Barta bounds for the 4dσ level of NHe⁸⁺ at R = 2

An electron in ℝ³ has H = −½Δ − 7/r_A − 2/r_B in atomic units, with A and B fixed 2 apart. With ξ = (r_A+r_B)/2 and η = (r_B−r_A)/2, 4dσ is f(ξ)g(η), where f has one node and g has 2 nodes. We enclose its energy E without any integral.

Bounds are rounded outwards (lower ones down, upper ones up). Gaps come from the printed bounds.

For E = −(1/2)p², 2r_Ar_B(H−E) acts on fg as the sum of
X = −(ξ²−1)∂² − 2ξ∂ + p²(ξ²−1) − 18ξ and Y = −(1−η²)∂² + 2η∂ + p²(1−η²) − 10η.
X's second eigenvalue α and Y's third β grow with p and cancel at 4dσ, so α + β ≥ 0 at some p proves E ≥ −(1/2)p². Barta's inequality, applied between the nodes, keeps them within the ranges of Xf/f and Yg/g for trial functions with the right numbers of nodes. These ratios have poles unless Xf and Yg vanish at the nodes.

From below, take p = 2.325, t = (ξ−1)/(ξ+1) in [0,1), and f = (ξ+1)^(2.871) e^(−2.325ξ)h(t). Then Xf/f has the term (4.65×3.871 − 18)ξ ≥ 0.00015, and the rest is −16.2212 − 8.2426t − [t(1−t)²h″ + (1 − 5.558t − 4.742t²)h′]/h. Put h = (t−0.1695)exp(∫v dt) with v ≈ 0.3350, which makes Xf vanish at 0.1695. That makes the rest
−10.6564 − 0.5248t + 1.1429t² − 0.1122t³,
whose turning and end values are −10.6564 at t = 0, −10.7181 at 0.24 and −10.1506 at 1. Adding the ξ term's 0.00015, α ≥ −10.718.
Put g = (η−0.198)(η−0.863)exp(∫v dη) with v = ℓ + (η−0.198)(η−0.863)(−0.207), where ℓ ≈ 1.6599 + 0.2521η has the least degree that makes Yg vanish at 0.198 and 0.863. Then Yg/g = 5.4056 − 10η − 5.4056η² − (1−η²)(3.1109 + 1.1187η − 0.4500η² − 0.1953η³ + 0.0428η⁴) + 2η(1.6245 + 0.4717η − 0.207η²) − (−8.4700 − 8.0027η − 1.4477η² + 0.828η³), the last bracket coming from differentiating the factor (η−0.198)(η−0.863). That is
10.7647 + 0.1330η + 0.5465η² + 0.0720η³ − 0.4929η⁴ − 0.1953η⁵ + 0.0428η⁶,
whose turning and end values are 10.8514 at η = −1, 10.7563 at −0.13, 11.0076 at 0.75 and 10.8709 at 1. So β ≥ 10.756, α + β ≥ 0.038, and E ≥ −(1/2)(2.325)² ≥ −2.703. Here and below, coefficients are shown rounded, but each step and value uses the exact ones.

From above, take p = 2.3, and f = (ξ+1)^(2.913) e^(−2.3ξ)h(t). Then Xf/f has the term (4.6×3.913 − 18)ξ ≤ −0.0002, and the rest is −16.3128 − 8.4856t − [t(1−t)²h″ + (1 − 5.374t − 4.826t²)h′]/h. Put h = (t−0.1728)exp(∫v dt) with v ≈ 0.3076, which makes Xf vanish at 0.1728. That makes the rest
−10.8333 − 0.9774t + 1.0583t² − 0.0946t³,
whose turning and end values are −10.8333 at t = 0, −11.0693 at 0.49 and −10.8470 at 1. Adding the ξ term's −0.0002, α ≤ −10.833.
Put g = (η−0.191)(η−0.862)exp(∫v dη) with v = ℓ + (η−0.191)(η−0.862)(−0.177), where ℓ ≈ 1.6385 + 0.2620η has the least degree that makes Yg vanish at 0.191 and 0.862. Then Yg/g = 5.29 − 10η − 5.29η² − (1−η²)(3.0384 + 1.0892η − 0.3687η² − 0.1587η³ + 0.0313η⁴) + 2η(1.6094 + 0.4484η − 0.177η²) − (−8.4384 − 7.8138η − 1.4208η² + 0.708η³)
= 10.6900 − 0.0567η + 0.4346η² + 0.1859η³ − 0.4000η⁴ − 0.1587η⁵ + 0.0313η⁶,
whose turning and end values are 10.7854 at η = −1, 10.8153 at −0.76, 10.6882 at 0.06, 10.8119 at 0.76 and 10.7264 at 1. So β ≤ 10.816, α + β ≤ −0.017, and E ≤ −(1/2)(2.3)² ≤ −2.645.

At p = 2.325, α's floor −10.718 becomes −13.11 with the node 0.1695 at 0.1595 and −11.28 with the node 0.1695 at 0.1795. At p = 2.325, β's floor 10.756 becomes 9.41 with the node 0.198 at 0.148, 9.31 with the node 0.198 at 0.248, 4.02 with the node 0.863 at 0.813, 0.54 with the node 0.863 at 0.913 and 9.92 without the coefficient −0.207. Without (ξ+1)^(2.871), Xf/f would fall like −13.35ξ and give no bound.

Tuning p, the nodes and the polynomials in the two exponents, of the listed degrees in t and η, gives these bounds on E. It starts from a fit to the finite-difference results below. The slack is how far the floors lie under α and β at the true p.
degrees | lower | upper | gap/(−E) | slack under α, β | time
1, 2 | −2.75 | −2.61 | 5.2% | 0.04, 0.4 | 0.1 s
1, 3 | −2.689 | −2.649 | 1.5% | 0.04, 0.04 | 0.1 s
2, 4 | −2.6774 | −2.6749 | 0.093% | 0.007, 0.003 | 0.1 s
2, 5 | −2.6773 | −2.6751 | 0.082% | 0.007, 0.002 | 0.1 s
3, 6 | −2.67578 | −2.67558 | 0.0075% | 6×10⁻⁵, 0.0003 | 0.1 s
4, 8 | −2.6757200 | −2.6757114 | 0.00032% | 9×10⁻⁶, 2×10⁻⁵ | 0.2 s
5, 10 | −2.67571549 | −2.67571524 | 9.3×10⁻⁶% | <10⁻⁶, <10⁻⁶ | 0.3 s

Finite differences, uncertified, give E ≈ −2.67572 and α = −β ≈ −10.81, with f vanishing at t ≈ 0.172 and g vanishing at η ≈ 0.192 and 0.862.